Is the CCSD density matrix that of any state? Singlet diaminocarbene (H₂NCNH₂) with its H1–N1–C–N2 dihedral at 55°, (6e, 6o)

The model geometry, chosen for the singlet, is planar C2v, with these bond lengths in Å: each C–N 1.34; N1–H1, N2–H3 1.02; N1–H2, N2–H4 1.01. Angles: N2–C–N1 113°, H1–N1–C 125°, H2–N1–C 119°. Dihedral: N2–C–N1–H1 0°. From there the two halves turn rigidly about C–N1, until the dihedral H1–N1–C–N2 is 55°. H is the Coulomb Hamiltonian of 6 electrons in the 6 natural orbitals of a singlet CASSCF/cc-pVDZ solution, with 9 inner orbitals kept full. This finite model is defined by its integrals in double precision, and its lower bounds say nothing about the continuum.

Orbitals (main atomic weights; outer means beyond the valence shells):
1: σ(C–N1); N1 2p 43%, C 2p 32%
2: on N1; N1 2p 85%, C 2p 10%
3: π(C–N2); N2 2p 62%, C 2p 25%
4: π*(C–N2); C 2p 53%, N2 2p 15%, non-valence 16%
5: σ*(C–N1); C 2p 35%, N1 2p 22%, C 2s 17%, non-valence 11%
6: partly outer

The determinant Φ with occupations |222000⟩ lies at −149.0270 hartree. E is H's lowest singlet eigenvalue, in millihartree (mEh) from there, and −E will be called the correlation energy. Which positivity conditions do the CCSD moments break, and does that take the CCSD energy below E?

Energy bounds are rounded outwards (lower ones down, upper ones up), and the Hartree–Fock, MP2, CCSD and CCSD(T) energies towards E. The bounds' gaps, and the percentages that follow, come from the printed numbers.

⟨H⟩ is linear in the one- and two-electron density matrices (the moments), so its minimum under conditions that every state obeys is a lower bound, here certified in interval arithmetic. The minimizing moments are called the optimum. With annihilators a, occupations n = a†a and their total N, ⟨B†B⟩ ≥ 0 for any linear combination B of monomials aa (D), a†a† (Q) or a†a (G). For aaa (T1) or a†aa (T2), the three-electron terms cancel in ⟨B†B + BB†⟩ ≥ 0. The moments are spin-invariant, and obey the sum rules ⟨X(N − 6)⟩ = ⟨XS_z⟩ = 0 for X = 1 or a†a.

Full CI (175 singlet functions) gives a state Ψ with the leading weights |222000⟩ 0.972, |220200⟩ 0.0058, |022020⟩ 0.0039, |220101⟩ 0.0035, |112110⟩ 0.0035, |202101⟩ 0.0026. Ψ proves E ≤ −57.110 and is numerically exact, so a lower bound's gap to that is its own slack. MP2, CCSD (iterated from the CISD amplitudes) and CCSD(T) are floating-point values for the same H, on the restricted Hartree–Fock solution that Φ relaxes to. Its HOMO–LUMO gap is 0.92 hartree. In mEh from Φ, it lies at −0.192, MP2 at −43.424, CCSD at −56.967 and CCSD(T) at −57.046.

The CCSD moments are symmetrized matrix elements between its left (Λ) and right states. They obey the sum rules and give its energy, but since the two states differ, squares need not be positive. Like the optima, they are uncertified. In this selection, n with no arrow counts both spins, and S is an orbital's spin.
rounded mean of | Ψ | CCSD | DQG+T1+T2 | DQG
n₁ | 1.984 | 1.984 | 1.984 | 1.983
n₂ | 1.981 | 1.981 | 1.981 | 1.980
n₃ | 1.978 | 1.978 | 1.978 | 1.977
n₄ | 0.027 | 0.027 | 0.027 | 0.028
n₅ | 0.016 | 0.016 | 0.016 | 0.017
n₆ | 0.013 | 0.013 | 0.014 | 0.015
a†₄↑a†₄↓a₃↓a₃↑ | −0.076 | −0.076 | −0.076 | −0.077
a†₅↑a†₅↓a₁↓a₁↑ | −0.063 | −0.063 | −0.063 | −0.065
a†₄↑a†₄↓a₂↓a₂↑ | −0.042 | −0.041 | −0.042 | −0.041
S₄·S₆ | −0.005 | −0.005 | −0.005 | −0.004

An eigenvalue is the least value of a condition's mean square over B with coefficients of norm 1. For the CCSD moments:
condition | eigenvalue | its operator B
D | −0.00002 | 0.52 a₆↓a₅↑ − 0.52 a₆↑a₅↓ + 0.46 a₅↓a₅↑ − 0.27 a₆↓a₆↑ − 0.24 a₅↓a₄↑ + …
Q | −0.00002 | 0.70 a†₁↑a†₁↓ − 0.39 a†₁↑a†₂↓ + 0.39 a†₁↓a†₂↑ − 0.34 a†₂↑a†₂↓ + 0.14 a†₁↑a†₃↓ + …
G | −0.00002 | 0.74 a†₁↑a₅↓ − 0.36 a†₂↑a₅↓ + 0.35 a†₁↑a₆↓ − 0.25 a†₃↑a₆↓ − 0.20 a†₂↑a₄↓ + …
T1 | above −10⁻⁵ | –
T2 | −0.00004 | 0.40 n₆↓a₄↑ + 0.33 n₄↓a₄↑ + 0.29 n₆↑a₄↑ + 0.28 a†₁↑a₅↑a₂↑ + 0.27 n₅↑a₄↑ + …

CCSD violates D, for example on orbitals 1 [σ(C–N1)], 2 [on N1], 3 [π(C–N2)], 5 [σ*(C–N1)] and 6 [partly outer]. Take B₁ = a₂↑a₁↑, B₂ = a₃↑a₂↑ and B₃ = a₆↑a₅↑.
rounded mean of | Ψ | CCSD
B₁†B₁ = n₁↑n₂↑ | 0.983606 | 0.983710
B₂†B₂ = n₂↑n₃↑ | 0.979721 | 0.979823
B₃†B₃ = n₅↑n₆↑ | 0.000467 | 0.000406
B₁†B₂ = −n₂↑a†₁↑a₃↑ | −0.000291 | −0.000296
B₁†B₃ = a†₁↑a†₂↑a₆↑a₅↑ | 0.019590 | 0.019602
B₂†B₃ = a†₂↑a†₃↑a₆↑a₅↑ | −0.004345 | −0.004302
For B = 4B₁ − B₂ − 192B₃, the last column gives ⟨B†B⟩ = 16×0.983710 + 0.979823 + 36864×0.000406 + 8×0.000296 − 1536×0.019602 − 384×0.004302 = −0.072305, against 2.176513 in Ψ.

CCSD violates Q, for example on orbitals 1 [σ(C–N1)], 2 [on N1], 4 [π*(C–N2)], 5 [σ*(C–N1)] and 6 [partly outer]. Take B₁ = a†₅↑a†₆↑, B₂ = a†₄↑a†₅↑ and B₃ = a†₁↑a†₂↑.
rounded mean of | Ψ | CCSD
B₁†B₁ = (1−n₅↑)(1−n₆↑) = 1 − n₅↑ − n₆↑ + n₅↑n₆↑ | 0.985555 | 0.985566
B₂†B₂ = (1−n₄↑)(1−n₅↑) = 1 − n₄↑ − n₅↑ + n₄↑n₅↑ | 0.978994 | 0.979109
B₃†B₃ = (1−n₁↑)(1−n₂↑) = 1 − n₁↑ − n₂↑ + n₁↑n₂↑ | 0.000989 | 0.000885
B₁†B₂ = (1 − n₅↑)a†₄↑a₆↑ | 0.000490 | 0.000531
B₁†B₃ = a₆↑a₅↑a†₁↑a†₂↑ = a†₁↑a†₂↑a₆↑a₅↑ | 0.019590 | 0.019602
B₂†B₃ = a₅↑a₄↑a†₁↑a†₂↑ = a†₁↑a†₂↑a₅↑a₄↑ | 0.022395 | 0.022134
For B = 4B₁ + 5B₂ − 212B₃, the last column gives ⟨B†B⟩ = 16×0.985566 + 25×0.979109 + 44944×0.000885 + 40×0.000531 − 1696×0.019602 − 2120×0.022134 = −0.125611, against 4.010906 in Ψ.

The lower bounds L are:
conditions | L | gap over −E | seconds
DQ | −166.514 | 192% | 0.08
DQG | −59.000 | 3.3% | 0.1
DQG+T1 | −57.585 | 0.83% | 0.3
DQG+T1+T2 | −57.191 | 0.14% | 1.6
Each comes with an identity ⟨H⟩ − L = a sum of squares, which holds for any moments that obey the sum rules. Split by condition, the certificates found give, in mEh:
certificate | moments | D | Q | G | T1 | T2 | rounding | ⟨H⟩ − L
DQ | Ψ | 58.102 | 51.302 | – | – | – | 0.000 | 109.404
DQ | CCSD | 57.868 | 51.680 | – | – | – | −0.001 | 109.547
DQG | Ψ | 0.240 | 0.172 | 1.478 | – | – | 0.000 | 1.890
DQG | CCSD | 0.235 | 0.171 | 1.627 | – | – | 0.000 | 2.033
DQG+T1 | Ψ | 0.031 | 0.007 | 0.329 | 0.107 | – | 0.001 | 0.475
DQG+T1 | CCSD | −0.003 | 0.002 | 0.501 | 0.118 | – | 0.000 | 0.618
DQG+T1+T2 | Ψ | 0.000 | 0.000 | 0.053 | 0.000 | 0.026 | 0.002 | 0.081
DQG+T1+T2 | CCSD | 0.000 | 0.001 | 0.113 | 0.001 | 0.109 | 0.000 | 0.224

CCSD is at least 0.143 mEh above E (about 0.25% of −E), although no state has its moments. CCSD(T) is at least 0.064 mEh above E (about 0.11% of −E). MP2 is at least 13.686 mEh above E (about 24% of −E).